Moment hierarchy for the spin-5/2 Heisenberg model on a modulated star lattice, J = (1, 0.4, 0.8)

Spins 5/2 sit on an infinite star lattice with a periodic pattern of couplings. Its 2D cell has six sites (A1 to A3, B1 to B3), and B2(0,1) is B2 shifted by (0,1) cells. Each cell's nine bonds form three symmetry classes:
class 1, J₁ = 1: A1–A2, A1–A3, A2–A3 (making triangles)
class 2, J₂ = 0.4: B1–B2, B1–B3, B2–B3 (making triangles)
class 3, J₃ = 0.8: A1–B1, A2–B2(0,1), A3–B3(1,0) (making dimers)
H = Σ J Sᵢ·Sⱼ counts each bond once, with ħ = 1. Bound the ground-state energy per site, e.

Bounds and proved ranges are rounded outwards (lower ends down, upper ends up), and a tiny safety margin can shift even round values. Gaps and percentages come from the printed numbers.

Let c₁, c₂, c₃ be the means of ⟨S·S⟩ over each class. Then e = 0.5 c₁ + 0.2 c₂ + 0.4 c₃. Adding angular momenta shows c₃ ≥ −35/4 on a bond, 3c₁ ≥ −51/4 on a triangle (A1, A2, A3) and 3c₂ ≥ −51/4 on a triangle (B1, B2, B3). Multiplying by 0.4, 1/6 and 1/15 and summing gives e ≥ −6.4750.

Any state bounds e from above. These repeat a unit along the given cell vectors, perhaps with commuting or disjoint gates on top, so that interval arithmetic can evaluate them on the infinite lattice.
optimized unit | repeated by | e ≤
six unentangled spins | (1,0) (0,1) | −4.6875 + 10⁻⁶
six spins with 9 commuting gates exp(−iθSᶻSᶻ), one a bond, in local axes | (1,0) (0,1) | −5.1885
one 6-site cluster | (1,0) (0,1) | −5.3040
one 6-site cluster joined by one 2-site gate | (1,0) (0,1) | −5.3351

The matrix ⟨P†Q⟩ over any list of operators is positive semidefinite in every state. A ground state averaged over symmetries keeps its energy, so entries can be equated under translations and 6 point operations, and many vanish or coincide by spin symmetries and time reversal. Optimizing over the remaining entries, or moments, is a semidefinite program, whose dual certificate is verified in interval arithmetic. Lists are centred on A1 and B1, with 1 included, and reach is the sum of an operator's sites' distances from the centre, in bonds. For example, with A1, A2, B1 as sites 0 to 2, the matrix's real part, summed over components, includes
P \ Q | S₀ | S₁ | S₂ | iS₀×S₁ | iS₀×S₂
S₀ | 35/4 | c₁ | c₃ | −c₁ | −c₃
S₁ | c₁ | 35/4 | ⟨S₁·S₂⟩ | c₁ | 0
S₂ | c₃ | ⟨S₁·S₂⟩ | 35/4 | 0 | c₃
iS₀×S₁ | −c₁ | c₁ | 0 | 1225/16 − c₁ − ⟨(S₀·S₁)²⟩ | (35/4)⟨S₁·S₂⟩ − Re⟨(S₀·S₁)(S₀·S₂)⟩
iS₀×S₂ | −c₃ | 0 | c₃ | (35/4)⟨S₁·S₂⟩ − Re⟨(S₀·S₁)(S₀·S₂)⟩ | 1225/16 − c₃ − ⟨(S₀·S₂)²⟩

rung | operators added (how many at each centre) | moments | e ≥ | relative gap to −5.3351 | uncertified c₁, c₂, c₃ | seconds
1 | Sᵢ to reach 1 (4+4) | 5 | −6.5626 | 23% | −4.38, −4.38, −8.75 | <0.1
2 | Sᵢ to reach 7 (63+63) | 130 | −6.5626 | 23% | −4.38, −4.38, −8.75 | <0.1
3 | Sᵢ·Sⱼ on bonds to reach 8 (27+27) | 213 | −6.5626 | 23% | −4.38, −4.38, −8.75 | <0.1
4 | Sᵢ×Sⱼ on bonds to reach 8 (27+27) | 361 | −5.6420 | 5.8% | −3.77, −3.52, −7.63 | 0.2
5 | rank-2 SᵢSⱼ on bonds to reach 8 (27+27) | 361 | −5.6420 | 5.8% | −3.77, −3.52, −7.63 | 0.2
6 | products of spins two steps apart to reach 4 (42+42) | 767 | −5.6071 | 5.1% | −3.75, −3.49, −7.58 | 0.5
7 | three-spin products to reach 4 (36+36) | 1385 | −5.5488 | 4.0% | −3.66, −3.47, −7.56 | 1
8 | Sᵢ to reach 8 (81+81); Sᵢ·Sⱼ on bonds to reach 12 (64+64); Sᵢ×Sⱼ on bonds to reach 16 (110+110); rank-2 SᵢSⱼ on bonds to reach 12 (64+64); products of spins two steps apart to reach 9 (132+132); three-spin products to reach 8 (80+80) | 4451 | −5.5373 | 3.8% | −3.66, −3.45, −7.54 | 32
Rank 2 is the symmetric traceless part of the tensor product, and pairs two steps apart get all three products. Three-spin products live on connected triples, as Sᵢ(Sⱼ·Sₖ) and Sᵢ·(Sⱼ×Sₖ). The levels of a triangle require 3c₁ ≥ −12.75, but rungs 1, 2 and 3 have −13.14, −13.14 and −13.14. Rung 4 has −11.31.

Starting from rung 7's −5.5488, each group of operators is either dropped or extended by one shell, and the extensions' gains were used to choose rung 8:
operators | e ≥ if dropped | next reach (how many) | moments | e ≥ if extended
Sᵢ | −5.5773 | 8 (81+81) | 1571 | −5.5488
Sᵢ·Sⱼ on bonds | −5.5596 | 9 (39+39) | 1458 | −5.5487
Sᵢ×Sⱼ on bonds | −5.5922 | 9 (39+39) | 1531 | −5.5467
rank-2 SᵢSⱼ on bonds | −5.5488 | 9 (39+39) | 1604 | −5.5488
products of spins two steps apart | −5.5574 | 5 (48+48) | 1439 | −5.5484
three-spin products | −5.6071 | 5 (40+40) | 1476 | −5.5482
Dropping three-spin products costs most, 0.0583 or 27% of that rung's gap. Of the extensions that were run, that of Sᵢ×Sⱼ on bonds gains most, 0.0021 or 0.98% of that rung's gap.

Rung 8 raises the −6.4750 worked out above to −5.5373, with a separate certificate that isn't printed. So −5.5373 ≤ e ≤ −5.3351, which is 0.6476 to 0.8498 below the unentangled state's −4.6875. Minimizing and maximizing a mean under rung 7 and e ≤ −5.3351 bounds it too.
symmetry-averaged mean | rung 8, uncertified | best trial state | proved range
c₁ | −3.657 | −3.623 | −4.056 to −2.889
c₂ | −3.455 | −2.827 | −4.021 to −2.013
c₃ | −7.544 | −7.396 | −8.261 to −6.312
S·S on A1–B2 (2 steps) | 2.828 | not run | 1.217 to 3.268
S·S on A1–B2(0,1) (2 steps) | 3.027 | not run | 2.100 to 3.257
S·S on A1–A2(0,−1) (3 steps) | −2.559 | not run | −3.699 to 0.405 (valid, but the solve stopped short)
S·S on A1–B2(1,0) (3 steps) | −1.375 | not run | not run
S·S on A1–A2(−1,0) (4 steps) | 1.254 | not run | not run

At other values of the spin S, rung 7 and a state with commuting gates, its repeating unit and angles chosen afresh for each row, give these bounds, beside the rung's uncertified means, all divided by S²:
S | e/S² ≥ | e/S² ≤ | relative gap | c₁ | c₂ | c₃ | S·S on A1–B2
1/2 | −1.4523 | −1.2462 | 17% | −0.74 | −0.52 | −2.45 | 0.33
1 | −1.1049 | −0.9593 | 15% | −0.70 | −0.63 | −1.58 | 0.41
3/2 | −0.9835 | −0.8862 | 11% | −0.64 | −0.59 | −1.37 | 0.43
2 | −0.9235 | −0.8509 | 8.5% | −0.61 | −0.57 | −1.27 | 0.45
3 | −0.8643 | −0.8164 | 5.9% | −0.57 | −0.55 | −1.17 | 0.46